A particle in a polyomino of 20 squares

· A B C D E
F G H I J K
L M N O P ·
Q R S · · ·
T · · · · ·

A to T are unit squares. Bound the lowest eigenvalue λ of the continuum −∇² in the lettered region, with ψ = 0 on its walls. How much does λ rise when one square is removed?

Bounds, including those on each rise, are rounded outwards (lower ones down, upper ones up). Gaps and rises come from the printed bounds.

Enlarging the region lowers λ, so the enclosing 6×5 box gives λ ≥ π²(1/36 + 1/25) ≥ 0.6689. Rounding it into a disc of the same area 20 also lowers it (Faber–Krahn), so λ ≥ 2.4048²π/20 ≥ 0.9084. Along a wall-to-wall chord of length ℓ, the kinetic energy is at least π²/ℓ² per unit probability. Summed over the axis-parallel chords through a point, 1/ℓ² is 1/36 + 1/16 = 13/144 in F, G and H; 1/25 + 1/16 = 41/400 in A, B, L, M and N; 1/36 + 1/9 = 5/36 in I and J; 1/25 + 1/9 = 34/225 in C, D, O and P; 1/16 + 1/9 = 25/144 in Q, R and S; 1/36 + 1/4 = 5/18 in K; and no less in E and T. So λ ≥ 13π²/144 ≥ 0.8910.

The inscribed 4×3 rectangle ABCDGHIJMNOP gives λ ≤ 25π²/144 ≤ 1.714. A better trial state mixes the normalized ground states of four rectangles, each extended by zero: u₁ on ABCDGHIJMNOP (4×3, level 1.714), u₂ on FGHLMNQRS (3×3, level 2.194), u₃ on ABCDEGHIJK (5×2, level 2.863) and u₄ on FGHIJLMNOP (5×2, level 2.863). Where they overlap, (∫uᵢuⱼ, ∫∇uᵢ·∇uⱼ) is (0.268, −0.0453) for u₁u₂; (0.753, 1.13) for u₁u₃ and u₁u₄; (0.0620, −0.244) for u₂u₃; (0.593, 0.886) for u₂u₄; (0.265, −0.597) for u₃u₄. These are rounded to the safe side, and ψ = 10u₁ + 7u₂ + 2u₃ + u₄ has ∫ψ² ≥ 247.798 and ∫|∇ψ|² ≤ 357.863, so λ ≤ 1.445.

Hersch's method gives each shared edge its own number p, and adds p∫ψ² over that edge to the energy on one side and −p∫ψ² on the other, which changes nothing in total. Each square then separates into intervals with these Robin coefficients at their ends (∞ at walls), and λ is at least the lowest square's level. The table gives each interval's two coefficients and its ground state, with rounded constants and coordinates measured within the square, and adds up the exact levels, each rounded down.

square | x ends: ground state | y ends: ground state | level ≥
A | (∞, −0.37): sin(1.29x) | (−1.14, ∞): sinh(0.657(1−y)) | 1.668 − 0.432 = 1.236
B | (0.37, 0.13): cos(0.684x − 0.50) | (−0.73, ∞): sin(0.876(1−y)) | 0.467 + 0.767 = 1.234
C | (−0.13, 0.51): cos(0.527x + 0.24) | (−0.66, ∞): sin(0.976(1−y)) | 0.277 + 0.953 = 1.230
D | (−0.51, 1.04): sinh(0.0184(1−x) + 0.018) | (−0.55, ∞): sin(1.11(1−y)) | −0.001 + 1.234 = 1.233
E | (−1.04, ∞): sinh(0.348(1−x)) | (−0.5, ∞): sin(1.17(1−y)) | −0.121 + 1.358 = 1.237
F | (∞, −1.28): sinh(0.943x) | (−0.16, ∞): sin(1.46(1−y)) | −0.889 + 2.136 = 1.247
G | (1.28, −0.27): sin(0.702x + 0.50) | (−0.05, 1.14): cos(0.864y + 0.058) | 0.492 + 0.747 = 1.239
H | (0.27, 0.19): cos(0.664x − 0.39) | (0.18, 0.73): cos(0.888y − 0.20) | 0.441 + 0.788 = 1.229
I | (−0.19, 0.63): cos(0.528x + 0.35) | (0.4, 0.66): cos(0.980y − 0.39) | 0.278 + 0.960 = 1.238
J | (−0.63, 1.62): sinh(0.152(1−x) + 0.094) | (0.89, 0.55): cos(1.12y − 0.67) | −0.024 + 1.264 = 1.240
K | (−1.62, ∞): sinh(1.45(1−x)) | (∞, 0.5): sin(1.84y) | −2.107 + 3.373 = 1.266
L | (∞, −0.83): sin(0.702x) | (0.7, 0.16): cos(0.864y − 0.68) | 0.492 + 0.746 = 1.238
M | (0.83, −0.05): cos(0.762x − 0.83) | (0.75, 0.05): cos(0.809y − 0.75) | 0.581 + 0.654 = 1.235
N | (0.05, 0.62): cos(0.754x − 0.066) | (1.36, −0.18): sin(0.814y + 0.54) | 0.568 + 0.662 = 1.230
O | (−0.62, 0.67): sinh(0.600(1−x) + 1.4) | (∞, −0.4): sin(1.26y) | −0.360 + 1.598 = 1.238
P | (−0.67, ∞): sin(0.963(1−x)) | (∞, −0.89): sin(0.568y) | 0.927 + 0.322 = 1.249
Q | (∞, −0.59): sin(1.06x) | (2.95, −0.7): sin(0.325y + 0.11) | 1.133 + 0.105 = 1.238
R | (0.59, 0.03): cos(0.725x − 0.68) | (∞, −0.75): sin(0.845y) | 0.525 + 0.713 = 1.238
S | (−0.03, ∞): sin(1.55(1−x)) | (∞, −1.36): sinh(1.08y) | 2.407 − 1.161 = 1.246
T | (∞, ∞): sin(πx) | (∞, −2.95): sinh(2.93y) | 9.869 − 8.605 = 1.264

Hence λ ≥ 1.229, set by H. Subdividing tightens this. Each row below uses the optimal p on its grid for the lower bound, and Rayleigh–Ritz with piecewise biquadratic functions for the upper one. Graded parts grow as 1:3:5:… from both ends.

parts per side | numbers p | functions | lower | upper | gap/upper | time
1 | 29 | 59 | 1.236 | 1.314 | 5.9% | 9 ms
2 equal | 138 | 277 | 1.267 | 1.307 | 3.1% | 20 ms
4 equal | 596 | 1193 | 1.285 | 1.304 | 1.5% | 60 ms
8 equal | 2472 | 4945 | 1.2946 | 1.3022 | 0.58% | 0.2 s
8 graded | 2472 | 4945 | 1.2973 | 1.3016 | 0.33% | 0.2 s
16 graded | 10064 | 20129 | 1.3002 | 1.3015 | 0.10% | 1.4 s

The certificate's 1.229 closes 82% of the gap between Faber–Krahn's 0.9084 and the upper bound 1.3015.

Removing a square can only raise λ. The same method encloses the new level, here for seven of the squares, favouring the well-occupied ones, beside the (uncertified) probability that each held before. Rises are measured from [1.3002, 1.3015].

removed | probability | lower | upper | rise
C | 4.1% | 1.598 | 1.602 | 22% to 24%
H | 20% | 2.603 | 2.610 | 100% to 101%
I | 14% | 1.850 | 1.854 | 42% to 43%
M | 12% | 1.759 | 1.762 | 35% to 36%
N | 13% | 2.180 | 2.186 | 67% to 69%
O | 5.3% | 1.760 | 1.764 | 35% to 36%
R | 2.5% | 1.479 | 1.482 | 13% to 14%